N-representability conditions along a potential curve: starting from two C–H σ bonds of the molecule CC1=COOC1

We compare three geometries.
A. The molecule C₄H₆O₂ (SMILES CC1=COOC1, with its heavy atoms numbered from the left). Bond lengths in Å: C1–H8, C1–H9 1.09.
B. The molecule C₄H₆O₂, with its C1–H9 bond stretched from 1.09 to 1.70 Å. Bond lengths in Å: C1–H8 1.09.
C. The molecule C₄H₆O₂, with its C1–H9 bond stretched from 1.09 to 2.40 Å. Bond lengths in Å: C1–H8 1.09.

We keep 4 electrons in 4 atom-centred combinations of RHF/6-31G orbitals, and freeze the other 42. They are 1 = sp(C1→H8), 2 = s(H8), 3 = sp(C1→H9), 4 = s(H9).

H = Σ h_pq E_pq + ½ Σ (pq|rs)(E_pq E_rs − δ_qr E_ps), where E_pq = a_p†a_q + b_p†b_q, and a and b annihilate up and down electrons. Our bounds are for this finite model, defined by these rounded integrals, with h_pq = h_qp, (pq|rs) = (qp|rs) = (rs|pq) and all others zero. Repulsion integrals under 3 were replaced by their mean field. All energies are in millihartree. H leaves out the nuclear repulsion and the frozen electrons' energy, which change with the geometry, so only the gaps can be compared between geometries. Each integral is given at A/B/C.
h11 = −1943/−1822/−1722, h22 = −1509/−1451/−1393, h33 = −1943/−1706/−1516, h44 = −1509/−1325/−1122, h12 = −406/−424/−427, h13 = −145/−120/−83, h14 = −55/−15/6, h23 = −55/−3/30, h24 = −33/−21/−12, h34 = −406/−140/−46
(11|11) = 780/796/803, (11|22) = 486/491/493, (11|33) = 648/603/572, (11|44) = 376/286/223, (22|22) = 815/819/821, (22|33) = 376/361/350, (22|44) = 262/217/179, (33|33) = 780/662/582, (33|44) = 486/352/260, (44|44) = 815/678/591
(12|12) = 14/13/13, (13|13) = 70/62/59, (14|14) = 5/0/0, (23|23) = 5/6/6, (34|34) = 14/9/7
(11|12) = 0/3/4, (11|13) = 31/18/7, (11|14) = 18/6/0, (11|23) = 8/0/0, (11|24) = −4/0/0, (11|34) = −22/−26/−26, (22|12) = 25/24/23, (22|13) = 26/9/−3, (22|14) = 13/6/0, (22|23) = −16/−26/−30, (22|24) = −5/−7/−7, (22|34) = −7/−7/−8, (33|12) = −22/−15/−11, (33|13) = 31/29/21, (33|14) = 8/0/0, (33|23) = 18/15/11, (33|24) = −4/0/0, (33|34) = 0/−14/−16, (44|12) = −7/0/0, (44|13) = 26/23/16, (44|14) = −16/−4/0, (44|23) = 13/11/8, (44|24) = −5/0/3, (44|34) = 25/−4/−9
(12|13) = 6/3/0, (12|23) = 0/−3/−3, (13|14) = −5/−5/−5, (13|23) = −5/0/0, (13|34) = 6/3/3

We want one set of conditions that bounds the energy E of the lowest singlet well at all three geometries. Which are needed where? The variational 2-RDM (two-electron reduced density matrix) lower bound, or bootstrap, is a semidefinite program. Its unknowns are the one- and two-body moments (expectation values), and it minimizes ⟨H⟩ under conditions that the true state meets. The moments that it finds, the minimizer, need not be those of any state. They can be taken real, and averaged over spin rotations. We start with the sum rules ⟨N⟩ = 4, ⟨E_pq N⟩ = 4⟨E_pq⟩ and ⟨S²⟩ = 0, and with ⟨O†O⟩ ≥ 0 for every O that removes two electrons (the P condition), adds two (Q) or moves one (G). At each step we try further conditions, going on to larger ones, up to a limit, if none gains much. We shortlist them by their results, and from that list keep the cheapest that lowers the largest gap at least three quarters as much as the best.

For orbital 1, say, α1 = a1†a1, β1 = b1†b1, α1′ = 1 − α1, n1 = E11, q1 = n1 − 1, S1 is its spin, and s1 projects on single occupation. Numbers are computed in floating point unless they are called proved. Proved bounds are rounded outwards. Unproved energies and gains can be off by 1 in their last digit, as we round them so that they add up. Working uses the printed numbers, an expectation value given without working uses the unrounded moments, and a 0 may be a small number rounded.

The upper bounds come from trial states. Their main configurations are given as the number of electrons in each orbital, with their weights rounded down.
At A, the lowest singlet eigenvector is at −5700.261, with 1111 33.8%, 1120 15.6%, 2011 15.6%, 0211 8.6%, 1102 8.6%, 2020 6.4%.
At B, the lowest singlet eigenvector is at −4960.793, with 1111 40.6%, 2011 18.7%, 0211 10.3%, 1102 8.8%, 1120 8.4%, 2002 5.1%.
At C, the lowest singlet eigenvector is at −4489.366, with 1111 47.5%, 2011 21.5%, 0211 12.3%, 1102 6.7%, 2002 4.0%, 1120 3.5%.

Step 1. P, Q and G leave gaps of 1.005, 1.379 and 1.798.

We look at A. We show a few of the moments, rounded, in units of 10⁻⁴. We mostly pick ones that differ a lot from the trial state's, or that a test below depends on.
moment | meaning | trial state | minimizer
S1·S2 | spin correlation of sp(C1→H8) and s(H8) | −4358 | −4385
S1·S3 | spin correlation of sp(C1→H8) and sp(C1→H9) | 105 | 119
S1·S4 | spin correlation of sp(C1→H8) and s(H9) | −112 | −121
S2·S4 | spin correlation of s(H8) and s(H9) | 107 | 119
S3·S4 | spin correlation of sp(C1→H9) and s(H9) | −4358 | −4385
E31² | a pair from sp(C1→H8) to sp(C1→H9) | −69 | −112
E21E31 | electrons from sp(C1→H8) to s(H8) and from sp(C1→H8) to sp(C1→H9) | −43 | −85
Against the trial state, the minimizer changes the terms of H that move no electrons by −1.85. Among the others, it saves most on moving a pair from sp(C1→H8) to sp(C1→H9) (−0.30).

To find the numbered tests, we scan thousands of simple inequalities at the minimizer, and pick a few that it breaks, favouring short ones with a large estimated gain. For contrast, we sometimes add one that it meets.

Erdahl's T1 condition is ⟨O†O + OO†⟩ ≥ 0 for any sum O of products of three annihilators. The three-body terms cancel.
(1) This tests the amplitude for moving two electrons from s(H8) and sp(C1→H9) to sp(C1→H8) and s(H9) with the T1 operators u = b2a3a4, v = a1a4b4 and w = a2a3b4, writing (u,v) for ⟨u†v + vu†⟩.
(u,u) = ⟨β2α3α4 + β2′α3′α4′⟩ = ⟨¼ + ¼ q2q3 + ¼ q2q4 + ¼ q3q4 − ⅓ S2·S3 − ⅓ S2·S4 + ⅓ S3·S4⟩ = 2500 + ¼(76) + ¼(−78) + ¼(−4149) − ⅓(−121) − ⅓(119) + ⅓(−4385) = 1.25
(v,v) = ⟨α1α4β4 + α1′α4′β4′⟩ = ⟨½ − ½ s4 + ½ q1q4⟩ = 5000 − ½(5848) + ½(76) = 2114
(w,w) = ⟨α2α3β4 + α2′α3′β4′⟩ = ⟨¼ + ¼ q2q3 + ¼ q2q4 + ¼ q3q4 + ⅓ S2·S3 − ⅓ S2·S4 − ⅓ S3·S4⟩ = 2500 + ¼(76) + ¼(−78) + ¼(−4149) + ⅓(−121) − ⅓(119) − ⅓(−4385) ≈ 2844
(u,v) = ⟨a1†b4†b2a3⟩ = ⟨⅙ E12E43 + ⅓ E42E13⟩ = ⅙(9844) + ⅓(−4753) ≈ 56
(u,w) = ⟨−a2†b4†b2a4⟩ = ⟨⅔ S2·S4⟩ = ⅔(119) ≈ 79
(v,w) = ⟨a1†a4†a3a2⟩ = ⟨⅙ E12E43 − ⅙ E42E13⟩ = ⅙(9844) − ⅙(−4753) ≈ 2433
For O = 6u + v − w, (O,O) = 36(1.25) + 2114 + 2844 + 12(56) − 12(79) − 2(2433) = −139, which is impossible. The trial state gives 22.6.

We look at B.
moment | meaning | trial state | minimizer
S1·S2 | spin correlation of sp(C1→H8) and s(H8) | −4336 | −4367
S1·S3 | spin correlation of sp(C1→H8) and sp(C1→H9) | 150 | 217
S2·S4 | spin correlation of s(H8) and s(H9) | 143 | 211
E31² | a pair from sp(C1→H8) to sp(C1→H9) | −61 | −97
E31E41 | electrons from sp(C1→H8) to sp(C1→H9) and from sp(C1→H8) to s(H9) | 47 | 181
Against the trial state, the minimizer changes the terms of H that move no electrons by −2.75. Among the others, it saves most on moving a pair from sp(C1→H8) to sp(C1→H9) (−0.22), then two electrons from sp(C1→H8) to sp(C1→H9) and s(H9) (−0.13).

(2) X = q1 + q2, the electrons in sp(C1→H8) and s(H8) less 2, takes integer values, so X² ≥ X.
⟨X⟩ = ⟨q1 + q2⟩ = 1272 + (−1269) = 3
⟨X²⟩ = ⟨2 − s1 − s2 + 2 q1q2⟩ = 20000 − 5824 − 5831 + 2(−4167) = 11
⟨½X(X − 1)⟩ = ½(11) − ½(3) = 4, so it holds. The trial state gives 7.5.

(3) This tests the amplitude for moving two electrons from s(H8) and sp(C1→H9) to sp(C1→H8) and s(H9) with the T1 operators u = a1a2b3, v = a1b1a4 and w = a1b2a3.
(u,u) = ⟨α1α2β3 + α1′α2′β3′⟩ = ⟨¼ + ¼ q1q2 + ¼ q1q3 + ¼ q2q3 + ⅓ S1·S2 − ⅓ S1·S3 − ⅓ S2·S3⟩ = 0
(v,v) = ⟨α1β1α4 + α1′β1′α4′⟩ = ⟨½ − ½ s1 + ½ q1q4⟩ = 2227
(w,w) = ⟨α1β2α3 + α1′β2′α3′⟩ = ⟨¼ + ¼ q1q2 + ¼ q1q3 + ¼ q2q3 − ⅓ S1·S2 + ⅓ S1·S3 − ⅓ S2·S3⟩ = 3056
(u,v) = ⟨−a4†b1†b3a2⟩ = ⟨−⅙ E12E43 − ⅓ E42E13⟩ = −83
(u,w) = ⟨−a2†b3†b2a3⟩ = ⟨⅔ S2·S3⟩ = −145
(v,w) = ⟨a4†b1†b2a3⟩ = ⟨⅓ E12E43 + ⅙ E42E13⟩ = 2399
For O = 10u − v + w, (O,O) = 100(0) + 2227 + 3056 − 20(−83) + 20(−145) − 2(2399) = −755, which is impossible. The trial state gives 201.

We look at C.
moment | meaning | trial state | minimizer
S1·S3 | spin correlation of sp(C1→H8) and sp(C1→H9) | 189 | 303
S2·S4 | spin correlation of s(H8) and s(H9) | 164 | 275
E31² | a pair from sp(C1→H8) to sp(C1→H9) | −43 | −82
E23E42 | electrons from sp(C1→H9) to s(H8) and from s(H8) to s(H9) | −3217 | −3155
E31E41 | electrons from sp(C1→H8) to sp(C1→H9) and from sp(C1→H8) to s(H9) | 65 | 319
Against the trial state, the minimizer changes the terms of H that move no electrons by −3.58. Among the others, it saves most on moving two electrons from sp(C1→H8) to sp(C1→H9) and s(H9) (−0.25), then a pair from sp(C1→H8) to sp(C1→H9) (−0.23).

T2 is like T1, but for products of a creator followed by two annihilators.
(4) This tests the amplitude for moving two electrons from s(H8) and sp(C1→H9) to sp(C1→H8) and s(H9) with the T2 operators u = E24a4, v = E13a4 and w = E23a4.
(u,u) = ⟨½ − ½ s4 − ½ q2q4⟩ = 1035
(v,v) = ⟨½ − ½ q1q3 − ½ q1q4 + ½ q3q4 − 2 S1·S3⟩ = 3512
(w,w) = ⟨½ − ½ q2q3 − ½ q2q4 + ½ q3q4 − 2 S2·S3⟩ = 4709
(u,v) = ⟨½ E42E13⟩ = −1841
(u,w) = ⟨½ E43n4 + ½ E23E42⟩ = 643
(v,w) = ⟨½ E21 − ½ E21q4 + E31E23⟩ = 84
For O = 6u + 3v − w, (O,O) = 36(1035) + 9(3512) + 4709 + 36(−1841) − 12(643) − 6(84) = −919, which is impossible. The trial state gives 824. Mixing in 919/1743 ≈ 53% of the trial state would repair it, so alone it can close at most that much of the gap.

Three sets in braces give the orbitals for each of O's three factors. Doublet or quartet limits O to that spin. We can ask that a few orbitals have a positive reduced density matrix, with only the electron numbers and spins that the other orbitals can complete. Its higher moments are new unknowns, shared with any other condition on those orbitals.
A condition's cost is its number of Lagrange multipliers: one for an equation or inequality, and r(r + 1)/2 for each spin block with r rows, which makes 424 for P, Q and G. Its gain is the rise in the bound when we add it and solve again.
To search for good orbitals for a type of condition, we estimate the gains of many choices at one geometry, solve with up to three of the most promising, and list the best at that geometry. Other candidates may just take the orbitals of a numbered test. In all we solve with 14 conditions, and list 7.
condition | cost | gain at A | gain at B | gain at C | largest gap
(4) alone | 1 | 0.000 | 0.000 | 0.221 | 1.577
(1) with any coefficients | 6 | 0.208 | 0.046 | 0.000 | 1.798
quartet T2 on {1,2,3,4}†{3}{4} | 10 | 0.000 | 0.032 | 0.152 | 1.646
density matrix of {3,4} | 15 | 0.000 | 0.002 | 0.015 | 1.783
(3) for every choice of orbitals | 24 | 0.225 | 0.397 | 0.435 | 1.363
quartet T2 on {1,2,3}†{2,4}{3,4} | 45 | 0.566 | 0.836 | 1.270 | 0.543
T2 on {1,2,3}†{4}{3,4} | 51 | 0.154 | 0.392 | 0.584 | 1.214
We keep quartet T2 on {1,2,3}†{2,4}{3,4}, and the gaps become 0.439, 0.543 and 0.528.

Step 2. The largest gap is at B. The unit is now 10⁻⁵.
moment | meaning | trial state | minimizer
s2 | s(H8) singly occupied | 58019 | 58040
q2q3 | excess electrons in s(H8) times excess electrons in sp(C1→H9) | 2461 | 2856
q2q4 | excess electrons in s(H8) times excess electrons in s(H9) | −2508 | −2891
E31² | a pair from sp(C1→H8) to sp(C1→H9) | −606 | −1029
E31E42 | electrons from sp(C1→H8) to sp(C1→H9) and from s(H8) to s(H9) | 977 | 1615

(5) This tests the amplitude for moving an electron from s(H8) to sp(C1→H9) with the T1 operators u = a1a2b2, v = a3b3a4 and w = a2a3b4.
(u,u) = ⟨α1α2β2 + α1′α2′β2′⟩ = ⟨½ − ½ s2 + ½ q1q2⟩ = 17
(v,v) = ⟨α3β3α4 + α3′β3′α4′⟩ = ⟨½ − ½ s3 + ½ q3q4⟩ = 56
(w,w) = ⟨α2α3β4 + α2′α3′β4′⟩ = ⟨¼ + ¼ q2q3 + ¼ q2q4 + ¼ q3q4 + ⅓ S2·S3 − ⅓ S2·S4 − ⅓ S3·S4⟩ = 33894
(u,v) = 0
(u,w) = ⟨−a3†b4†b2a1⟩ = ⟨−⅓ E31E42 − ⅙ E41E32⟩ = −830
(v,w) = ⟨a4†b3†b4a2⟩ = ⟨⅙ E32 + ⅙ E32q4 + ⅓ E42E34⟩ = −1179
For O = 20u + 15v + w, (O,O) = 400(17) + 225(56) + 33894 + 600(0) + 40(−830) + 30(−1179) = −15276, which is impossible. The trial state gives 2859.

Braces limit O to some orbitals.
We solve with 10 conditions, and list 5.
condition | cost | gain at A | gain at B | gain at C | largest gap
density matrix of {1,2} | 15 | 0.000 | 0.000 | 0.000 | 0.543
(5) for every choice of orbitals | 24 | 0.107 | 0.100 | 0.000 | 0.528
T2 on {1,2} | 39 | 0.000 | 0.000 | 0.000 | 0.543
quartet T2 on {1,2,3} | 45 | 0.170 | 0.121 | 0.111 | 0.422
quartet T2 on {2,3,4} | 45 | 0.116 | 0.144 | 0.070 | 0.458
We keep quartet T2 on {1,2,3}, and the gaps become 0.269, 0.422 and 0.417.

Step 3. The largest gap is at B.
moment | meaning | trial state | minimizer
s4 | s(H9) singly occupied | 69835 | 69867
q1q3 | excess electrons in sp(C1→H8) times excess electrons in sp(C1→H9) | −2596 | −2857
q2q3 | excess electrons in s(H8) times excess electrons in sp(C1→H9) | 2461 | 2726
E31² | a pair from sp(C1→H8) to sp(C1→H9) | −606 | −927
E31E42 | electrons from sp(C1→H8) to sp(C1→H9) and from s(H8) to s(H9) | 977 | 1502

(6) This tests the amplitude for moving two electrons from sp(C1→H8) and s(H8) to sp(C1→H9) and s(H9) with the T1 operators u = a3a4b4, v = a1b1a2 and w = a1b2a4.
(u,u) = ⟨α3α4β4 + α3′α4′β4′⟩ = ⟨½ − ½ s4 + ½ q3q4⟩ = 25
(v,v) = ⟨α1β1α2 + α1′β1′α2′⟩ = ⟨½ − ½ s1 + ½ q1q2⟩ = 71
(w,w) = ⟨α1β2α4 + α1′β2′α4′⟩ = ⟨¼ + ¼ q1q2 + ¼ q1q4 + ¼ q2q4 − ⅓ S1·S2 + ⅓ S1·S4 − ⅓ S2·S4⟩ = 27971
(u,v) = 0
(u,w) = ⟨−a3†b4†b2a1⟩ = ⟨−⅓ E31E42 − ⅙ E41E32⟩ = −782
(v,w) = ⟨a4†b2†b1a2⟩ = ⟨⅙ E41 + ⅙ E41q2 + ⅓ E21E42⟩ = −977
For O = 20u + 11v + w, (O,O) = 400(25) + 121(71) + 27971 + 440(0) + 40(−782) + 22(−977) = −6212, which is impossible. The trial state gives 4118. So alone it can close at most 6212/10330 ≈ 60% of the gap.

We solve with 17 conditions, and list 9.
condition | cost | gain at A | gain at B | gain at C | largest gap
(6) alone | 1 | 0.000 | 0.026 | 0.000 | 0.417
(6) with any coefficients | 6 | 0.000 | 0.032 | 0.002 | 0.415
density matrix of {1,2} | 15 | 0.000 | 0.000 | 0.000 | 0.422
T1 on {1,2,4} | 37 | 0.018 | 0.005 | 0.001 | 0.417
quartet T2 on {1,2,3}†{1,4}{3,4} | 45 | 0.067 | 0.052 | 0.037 | 0.380
quartet T2 on {2,3,4}†{1,3}{2,3} | 45 | 0.027 | 0.058 | 0.044 | 0.373
quartet T2 on {2,3}†{1,3,4}{2,3,4} | 78 | 0.186 | 0.208 | 0.115 | 0.302
T1 on {1,4}{2,3,4}{2,3,4} | 130 | 0.228 | 0.323 | 0.235 | 0.182
T2 on {1,2,3,4}†{3,4}{3,4} | 146 | 0.011 | 0.046 | 0.082 | 0.376
We keep T1 on {1,4}{2,3,4}{2,3,4}, and the gaps become 0.041, 0.099 and 0.182.

T2′ extends T2 by letting each of its two squares add its own single annihilators, on any of the same orbitals, to O.
The non-parallelity error, the largest gap less the smallest, has gone from 0.793 to 0.141. For comparison, P, Q and G would leave 0.023, 0.058 and 0.075 with all of T1 at a cost of 220, or 0.000, 0.000 and 0.000 with all of T2′ at a cost of 2928.

For the conditions that we kept, the Lagrange multipliers write H as a constant plus terms with nonnegative expectation values (a sum-of-squares certificate, too long to print). Rounding them and the trial states, checking in exact arithmetic and rounding the result outwards proves −5700.303 ≤ E(A) ≤ −5700.261, −4960.893 ≤ E(B) ≤ −4960.793 and −4489.548 ≤ E(C) ≤ −4489.365.
Evaluating the certificate in the trial state shows where the remaining gap at C is, rounded so as to add up: 0.018 in P, 0.040 in Q, 0.070 in G, 0.006 in quartet T2 on {1,2,3}†{2,4}{3,4}, 0.012 in quartet T2 on {1,2,3} and 0.036 in T1 on {1,4}{2,3,4}{2,3,4}.